Four electrons on a ring with a well

Four electrons (ħ = m = 1) move in the continuum on a ring of circumference 4, with −2 ≤ x ≤ 2, in the potential v(x) = −2χ[−0.5, 0.5], where χ is 1 on its interval and 0 elsewhere. They have the softened Coulomb repulsion w(r) = 1/√(r² + 0.0625) along the chord r = (4/π)|sin(πΔx/4)|. E is the lowest singlet without flux. What does a flux Φ of half a quantum do?

Bounds, including those on w and one-electron levels, are rounded outwards (lower ones down, upper ones up). Gaps come from the printed numbers.

The lowest one-electron levels are:
Φ | orbital | free wavenumber | energy to first order in v | certified at least
0 | 1 | 0 | 0 − 0.500 | −0.928
0 | 2, 3 | ±(1/2)π | 1.234 − 0.500 ± 0.318 | 0.710, 1.005
0 | 4, 5 | ±π | 4.935 − 0.500 ± 0 | 4.402, 4.529
½ | 1, 2 | ±(1/4)π | 0.308 − 0.500 ± 0.450 | −0.886, 0.241
½ | 3, 4 | ±(3/4)π | 2.776 − 0.500 ± 0.150 | 2.301, 2.371
Dropping w gives E ≥ −2 × 0.928 + 2 × 0.710 = −0.436, and w ≥ w(4/π) ≥ 0.770 for each of six pairs raises that to 4.184.

A preliminary trial state gives E ≤ 7.44. Bazley's inequality w ≥ P[P(w + c)⁻¹P]⁻¹P − c holds for any projection P and shift c > 0. If P keeps the orbital products with energy under the cutoff 7.44 + 6c, all others stay at or above 7.44, and a finite matrix gives the bound. Projected singly, the pairs in the orbitals (1,1,2,2), even or odd under exchange, would trade means for harmonic means:
pair | number | ⟨w⟩ | 1/⟨1/(w + 0.5)⟩ − 0.5
(1,1) even | 1 | 2.014 | 1.637
(1,2) odd | 3 | 1.178 − 0.249 ≈ 0.929 | 0.897
(1,2) even | 1 | 1.178 + 0.249 ≈ 1.427 | 1.143
(2,2) even | 1 | 1.868 | 1.487
First order is about −0.436 + 2.014 + 3 × 0.929 + 1.427 + 1.868 ≈ 7.660. The cutoff 10.44 keeps 39 singlets and gives 7.245. The best trial state's main configurations in the first eight orbitals have these uncertified weights.
orbitals | energy | in that matrix's lowest state | in the best trial state
(1,1,2,2) | −2 × 0.928 + 2 × 0.710 = −0.436 | 0.9483 | 0.9378
(1,1,3,3) | −2 × 0.928 + 2 × 1.005 = 0.154 | 0.0256 | 0.0293
(1,1,3,4) | −2 × 0.928 + 1.005 + 4.402 = 3.551 | 0.0069 | 0.0085
(2,2,3,3) | 2 × 0.710 + 2 × 1.005 = 3.430 | 0.0073 | 0.0076
(1,2,3,4) | −0.928 + 0.710 + 1.005 + 4.402 = 5.189 | 0.0038 | 0.0049
(1,1,4,4) | −2 × 0.928 + 2 × 4.402 = 6.948 | 0.0013 | 0.0018
(1,2,3,3) | −0.928 + 0.710 + 2 × 1.005 = 1.792 | 0.0022 | 0.0018
all others | – | 0.0046 | 0.0083

Rayleigh–Ritz gives upper bounds, and gaps are relative to w's effect, 7.86.
c | cutoff | states | lower | upper | gap | time
0.5 | 10.44 | 39 | 7.24 | 7.46 | 2.8% | 60 ms
2 | 19.44 | 116 | 7.373 | 7.428 | 0.70% | 70 ms
5 | 37.44 | 414 | 7.410 | 7.421 | 0.14% | 0.17 s
10 | 67.44 | 1292 | 7.4180 | 7.4198 | 0.023% | 2.0 s
At the fixed cutoff 37.44, c = 0.25 gives 7.3907, c = 2.5 gives 7.4054, c = 5 gives 7.4106 and c = 5.5 gives only the omitted states' 37.44 − 6 × 5.5 = 4.44. Altogether 7.4180 ≤ E ≤ 7.4198.

The same method encloses the other states.
state | bound without w | main orbitals and weight | lower | upper | minus E
lowest triplet at Φ = 0 | −0.141 | (1,1,2,3), 96% | 7.4751 | 7.4794 | [0.0553, 0.0614]
lowest quintet at Φ = 0 | 5.189 | (1,2,3,4), over 99% | 11.79913 | 11.79958 | [4.37933, 4.38158]
lowest singlet at Φ = ½ | −1.290 | (1,1,2,2), 96% | 6.5395 | 6.5412 | [−0.8803, −0.8768]
lowest triplet at Φ = ½ | 0.770 | (1,1,2,3), 96% | 8.3248 | 8.3296 | [0.9050, 0.9116]
lowest quintet at Φ = ½ | 4.027 | (1,2,3,4), over 99% | 10.63413 | 10.63454 | [3.21433, 3.21654]
The flux lowers the ground state by between 0.8768 and 0.8803. The ground state is a singlet at both fluxes.

Other repulsions give:
w | ground state at Φ = 0 | at Φ = ½ | shift
0.1/√(r² + 0.0625) | singlet [0.37231, 0.37255] | singlet [−0.48281, −0.48255] | [−0.85536, −0.85486]
0.25/√(r² + 0.0625) | singlet [1.57171, 1.57244] | singlet [0.71438, 0.71509] | [−0.85806, −0.85662]
0.5/√(r² + 0.0625) | singlet [3.5459, 3.5481] | singlet [2.6830, 2.6850] | [−0.8651, −0.8609]
1.5/√(r² + 0.0625) | triplet [11.150, 11.162] | singlet [10.296, 10.307] | [−0.866, −0.843]